H₄³⁺ as a square, lowest π state: a lower bound from the local energy, built term by term

An electron moves around these fixed nuclei, with positions (x, y, z) in bohr:
  1: charge 1 at (0.8, 0.8, 0)
  2: charge 1 at (−0.8, 0.8, 0)
  3: charge 1 at (−0.8, −0.8, 0)
  4: charge 1 at (0.8, −0.8, 0)
E is the lowest level that is odd in z. In atomic units, without the constant repulsion between the nuclei, H = −∇²/2 + V, where V is the sum over the nuclei of −(charge)/(distance from the nucleus). The lowest such state is χ = z times a positive function, as it has no nodes beyond those that its symmetry forces. Since ∇²χ = 0, ∇²(χf) = χΔf, where Δf = ∇²f + 2∇χ·∇f/χ.
A variational calculation with many Gaussians gives E ≈ −1.3116 (computed). The task is to prove a lower bound without a basis set.

Terms that are alike share a coefficient, and are written as sums:
  Σ is over all the nuclei
  Σ_K is over the pairs (1, 2), (1, 4), (2, 3) and (3, 4), 1.6 apart
  Σ_L is over the pairs (1, 3) and (2, 4), 2.3 apart
  Σ_T is over the triples (1, 2, 3), (1, 4, 3), (2, 1, 4) and (2, 3, 4)
Inside a sum, a, b and d are the electron's distances from the first, second and third nucleus. So |∇a| = 1 and Δa = 4/a, and c = ∇a·∇b is the cosine of the angle between the directions to the two nuclei. Also r² = x² + y² + z².

The local energy of φ = χ exp(−S) is
  W = Hφ/φ = V + ΔS/2 − |∇S|²/2.
For any state ψ of this symmetry, integration by parts gives ⟨ψ|H − W|ψ⟩ = ∫|∇ψ − ψ∇φ/φ|²/2 ≥ 0, so E ≥ inf W (Barta's inequality). Here S must be finite inside the region. It may have cusps, but no kink across a surface, which would add a delta function to W. W is concave in the coefficients of S, so optimizing them is a convex problem with one constraint for each configuration, and only a few constraints are active. Adding a multiple of f to S changes W at the rate Δf/2 − ∇S·∇f. It can raise the best bound by at most its coefficient times the sum of these rates, weighted by the active constraints' Lagrange multipliers. Limits are for ε → 0⁺. Where W diverges, the constraint is that its leading coefficient is not negative, and the rates are those of that coefficient. The rates use the printed coefficients. Multipliers and optimized values are only computed. The multipliers add up to 1, apart from those where W diverges, and negligible ones are left out. “Proved” means that W ≥ the bound was verified for all configurations by interval arithmetic on boxes, with 1/r as a coordinate far away, and with each pole bounded through its coefficient. Proved bounds are rounded down, and the gaps and their percentages come from the bounds and E as printed.

Start with S = α Σ(a), a product of orbitals on all the nuclei. W's poles at the nuclei must not be negative, so α ≥ 1/2. But far away all the ∇a are parallel, so |∇S|² tends to at least 4, and the best bound is only −2. S needs each cusp only near its own nucleus.

Each new term comes from a scan of simple ones, with additive constants sized from the variational calculation. Every candidate in turn is added, with all the coefficients roughly optimized, and one is picked by how close its bound comes to the computed E, with a penalty for a long formula. The other candidates shown are sampled afterwards, favouring those that gain, but leaving out any that beat it or nearly tie. Pairs of the candidates shown are tried too, though some may be skipped. A pair is kept only if it looks clearly better than those tried that include the term picked and have no tiny coefficient. The search also tries dropping a term that it added earlier, or changing any additive constant in it. These tries are reported only when they are adopted.

Round 1. About 90 candidates are tried for a term βf, including these:
  f = Σ_K(ab/(a + b)), Δf = Σ_K(4a/(b(a + b)) + 4b/(a(a + b)) + 2c/(a + b) − 2a(3 + c)/(a + b)² − 2b(3 + c)/(a + b)² + 4ab(1 + c)/(a + b)³).
  f = Σ_K(1/(a + b)), Δf = Σ_K(−4/(a(a + b)²) − 4/(b(a + b)²) + 4(1 + c)/(a + b)³).
  f = ln(Σ(exp(−0.6a))), for which, with m for the sum, ∇m = Σ((−0.6 exp(−0.6a))∇a), Δm = Σ((0.36 − 2.4/a) exp(−0.6a)) and Δf = Δm/m − |∇m|²/m².
  f = Σ_T(abd/(a + b + d)³).
With all the coefficients optimized again:
  f | best β | bound
  Σ_K(ab/(a + b)) | 0.41 | −1.385
  Σ_K(1/(a + b)) | −0.072 | −1.682
  ln(Σ(exp(−0.6a))) | −1.2 | −1.336
  Σ_T(abd/(a + b + d)³) | 3.3 | −1.486
Keep ln(Σ(exp(−0.6a))), so that S = α Σ(a) + β ln(Σ(exp(−0.6a))).
With β = −1.25 and α = 0.177, E ≥ −1.337 is proved, which leaves a gap of 0.025 to the computed E.
At the optimum, the active constraints are:
  (1) (0, 0, 1.6), 2.0 from nuclei 1, 2, 3 and 4: multiplier 0.73
  (2) (1.46, 1.46, 0), 0.93 from nucleus 1: multiplier 0.27

Round 2. About 80 candidates are tried for a term γf, including these:
  f = Σ_K(ab/(a + b)).
  f = Σ_L((a − b)⁴), Δf = Σ_L(16(a − b)³/a − 16(a − b)³/b + 24(1 − c)(a − b)²).
  f = ln(Σ(1/(20 + a²))), for which, with m for the sum, ∇m = Σ((−2a/(20 + a²)²)∇a), Δm = Σ(8a²/(20 + a²)³ − 10/(20 + a²)²) and Δf = Δm/m − |∇m|²/m².
  f = 1/Σ(1/(1 + a)), for which, with m for the sum, ∇m = Σ((−1/(1 + a)²)∇a), Δm = Σ(2/(1 + a)³ − 4/(a(1 + a)²)) and Δf = 2|∇m|²/m³ − Δm/m².
  f = Σ_L(ab/(a + b)), Δf = Σ_L(4a/(b(a + b)) + 4b/(a(a + b)) + 2c/(a + b) − 2a(3 + c)/(a + b)² − 2b(3 + c)/(a + b)² + 4ab(1 + c)/(a + b)³).
  f = Σ_K(ab/(5 + a + b)), Δf = Σ_K(4a/(b(5 + a + b)) + 4b/(a(5 + a + b)) + 2c/(5 + a + b) − 2a(3 + c)/(5 + a + b)² − 2b(3 + c)/(5 + a + b)² + 4ab(1 + c)/(5 + a + b)³).
  f = Σ_K((a − b)²), Δf = Σ_K(20 − 8a/b − 8b/a − 4c).
With all the coefficients optimized again:
  f | rates at (1), (2) | weighted sum | best γ | bound
  Σ_K(ab/(a + b)) | −0.073, 0.045 | −0.041 | −0.031 | −1.3364
  Σ_L((a − b)⁴) | 0, −70 | −19 | −0.00012 | −1.3363
  ln(Σ(1/(20 + a²))) | −0.032, 0.021 | −0.018 | −1.1 | −1.3171
  1/Σ(1/(1 + a)) | −0.016, 0.035 | −0.0022 | no gain (meaning under about 1% of what is left to gain)
  Σ_L(ab/(a + b)) | −0.12, 0.12 | −0.055 | −0.054 | −1.3362
  Σ_K(ab/(5 + a + b)) | 0.11, 0.014 | 0.084 | 0.19 | −1.3209
  Σ_K((a − b)²) | 2.67, −6.73 | 0.13 | no gain
Keep ln(Σ(1/(20 + a²))), so that S = α Σ(a) + β ln(Σ(exp(−0.6a))) + γ ln(Σ(1/(20 + a²))).
With γ = −1.1, β = −1.342 and α = 0.115, E ≥ −1.3172 is proved, which leaves a gap of 0.0056.
At the optimum, the active constraints are:
  (1) (0, 0, 1.27), 1.7 from nuclei 1, 2, 3 and 4: multiplier 0.47
  (2) (0, 0, 2.8), 3.0 from nuclei 1, 2, 3 and 4: multiplier 0.39
  (3) (1.2, 1.2, 0), 0.57 from nucleus 1: multiplier 0.14

Round 3. About 60 candidates are tried for a term δf, including these:
  f = Σ_L((a − b)²), Δf = Σ_L(20 − 8a/b − 8b/a − 4c).
  f = Σ_K(ln(a + b)), Δf = Σ_K(4/(a(a + b)) + 4/(b(a + b)) − 2(1 + c)/(a + b)²).
  f = Σ(1/(3 + a²)), Δf = Σ(8a²/(3 + a²)³ − 10/(3 + a²)²).
  f = ln(Σ(1/(5 + a²))), for which, with m for the sum, ∇m = Σ((−2a/(5 + a²)²)∇a), Δm = Σ(8a²/(5 + a²)³ − 10/(5 + a²)²) and Δf = Δm/m − |∇m|²/m².
  f = z²/(10 + r²), Δf = 6/(10 + r²) − 18z²/(10 + r²)² + 8r²z²/(10 + r²)³.
With all the coefficients optimized again:
  f | rates at (1), (2), (3) | weighted sum | best δ | bound
  Σ_L((a − b)²) | 3.54, 1.12, −11.6 | 0.48 | 0.0014 | −1.3165
  Σ_K(ln(a + b)) | 0.35, −1.0, 0.63 | −0.14 | −0.026 | −1.3147
  Σ(1/(3 + a²)) | −0.038, 0.16, −0.17 | 0.021 | 0.051 | −1.3168
  ln(Σ(1/(5 + a²))) | −0.16, 0.30, −0.17 | 0.018 | 0.049 | −1.3168
  z²/(10 + r²) | −0.044, −0.25, 0.23 | −0.086 | −0.021 | −1.3157
Keep Σ_K(ln(a + b)), so that S = α Σ(a) + β ln(Σ(exp(−0.6a))) + γ ln(Σ(1/(20 + a²))) + δ Σ_K(ln(a + b)).
With δ = −0.026, γ = −0.65, β = −1.317 and α = 0.1501, E ≥ −1.3148 is proved, which leaves a gap of 0.0032.
At the optimum, the active constraints are:
  (1) (0, 0, 2.2), 2.5 from nuclei 1, 2, 3 and 4: multiplier 0.63
  (2) (1.38, 0, 0), 0.99 from nuclei 1 and 4: multiplier 0.33
  (3) (0, 0, 1.3), 1.7 from nuclei 1, 2, 3 and 4: multiplier 0.04

Round 4. About 55 candidates are tried for a term ηf, including these:
  f = ln(3 + r²), Δf = 10/(3 + r²) − 4r²/(3 + r²)².
  f = 1/Σ(1/(1 + a)).
  f = Σ_K((a − b)⁴), Δf = Σ_K(16(a − b)³/a − 16(a − b)³/b + 24(1 − c)(a − b)²).
  f = 1/Σ(a), for which, with m for the sum, ∇m = Σ((1)∇a), Δm = Σ(4/a) and Δf = 2|∇m|²/m³ − Δm/m².
With all the coefficients optimized again:
  f | rates at (1), (2), (3) | weighted sum | best η | bound
  ln(3 + r²) | −0.25, 0.28, 0.32 | −0.052 | −0.016 | −1.3140
  1/Σ(1/(1 + a)) | −0.104, 0.204, 0.0475 | 0.0037 | 0.10 | −1.3146
  Σ_K((a − b)⁴) | 0, −22, 0 | −7.3 | −0.00022 | −1.3135
  1/Σ(a) | 0.028, −0.028, −0.0015 | 0.0083 | 0.046 | −1.3145
Keep Σ_K((a − b)⁴), so that S = α Σ(a) + β ln(Σ(exp(−0.6a))) + γ ln(Σ(1/(20 + a²))) + δ Σ_K(ln(a + b)) + η Σ_K((a − b)⁴).
With η = −0.00022, δ = −0.027, γ = −0.62, β = −1.282 and α = 0.1571, E ≥ −1.31356 is proved, which leaves a gap of 0.0020.
At the optimum, the active constraints are:
  (1) (0, 0, 2.4), 2.7 from nuclei 1, 2, 3 and 4: multiplier 0.5
  (2) (0.97, 0.97, 1.01), 1.0 from nucleus 1: multiplier 0.25
  (3) (1.1, 0, 0.8), 1.2 from nuclei 1 and 4: multiplier 0.18
  (4) (0.9, 0, 0), 0.81 from nuclei 1 and 4: multiplier 0.07

Round 5. About 50 candidates are tried for a term ζf, including these:
  f = Σ_K((a − b)²/(a + b)²), Δf = Σ_K(8(a − b)/(a(a + b)²) − 8(a − b)/(b(a + b)²) + 4(1 − c)/(a + b)² − 8(a − b)²/(a(a + b)³) − 8(a − b)²/(b(a + b)³) + 12(1 + c)(a − b)²/(a + b)⁴).
  f = z²/√(10 + r²), Δf = −9z²/((10 + r²)√(10 + r²)) + 3r²z²/((10 + r²)²√(10 + r²)) + 6/√(10 + r²).
  f = z²/(10 + r²).
  f = x²y²/(1 + r²)², Δf = 2x²/(1 + r²)² + 2y²/(1 + r²)² − 52x²y²/(1 + r²)³ + 24r²x²y²/(1 + r²)⁴.
One more from the sample is left out, because its weighted sum of rates is unreliable.
With all the coefficients optimized again:
  f | rates at (1), (2), (3), (4) | weighted sum | best ζ | bound
  Σ_K((a − b)²/(a + b)²) | 0.052, −0.096, 0.17, 0.41 | 0.061 | 0.0022 | −1.31342
  z²/√(10 + r²) | −0.93, 0.28, 0.47, 0.91 | −0.25 | −0.0040 | −1.31283
  z²/(10 + r²) | −0.24, 0.067, 0.12, 0.28 | −0.062 | −0.017 | −1.31294
  x²y²/(1 + r²)² | 0, −0.15, 0.15, 0.25 | 0.007 | no gain
Keep z²/√(10 + r²), so that S = α Σ(a) + β ln(Σ(exp(−0.6a))) + γ ln(Σ(1/(20 + a²))) + δ Σ_K(ln(a + b)) + η Σ_K((a − b)⁴) + ζz²/√(10 + r²).
With ζ = −0.004, η = −0.00025, δ = −0.026, γ = −0.68, β = −1.31 and α = 0.151, E ≥ −1.31288 is proved, which leaves a gap of 0.0013.

In all, S = 0.151 Σ(a) − 1.31 ln(Σ(exp(−0.6a))) − 0.68 ln(Σ(1/(20 + a²))) − 0.026 Σ_K(ln(a + b)) − 0.00025 Σ_K((a − b)⁴) − 0.004z²/√(10 + r²)
gives E ≥ −1.31288. The gap is 0.098% of the binding energy, −E.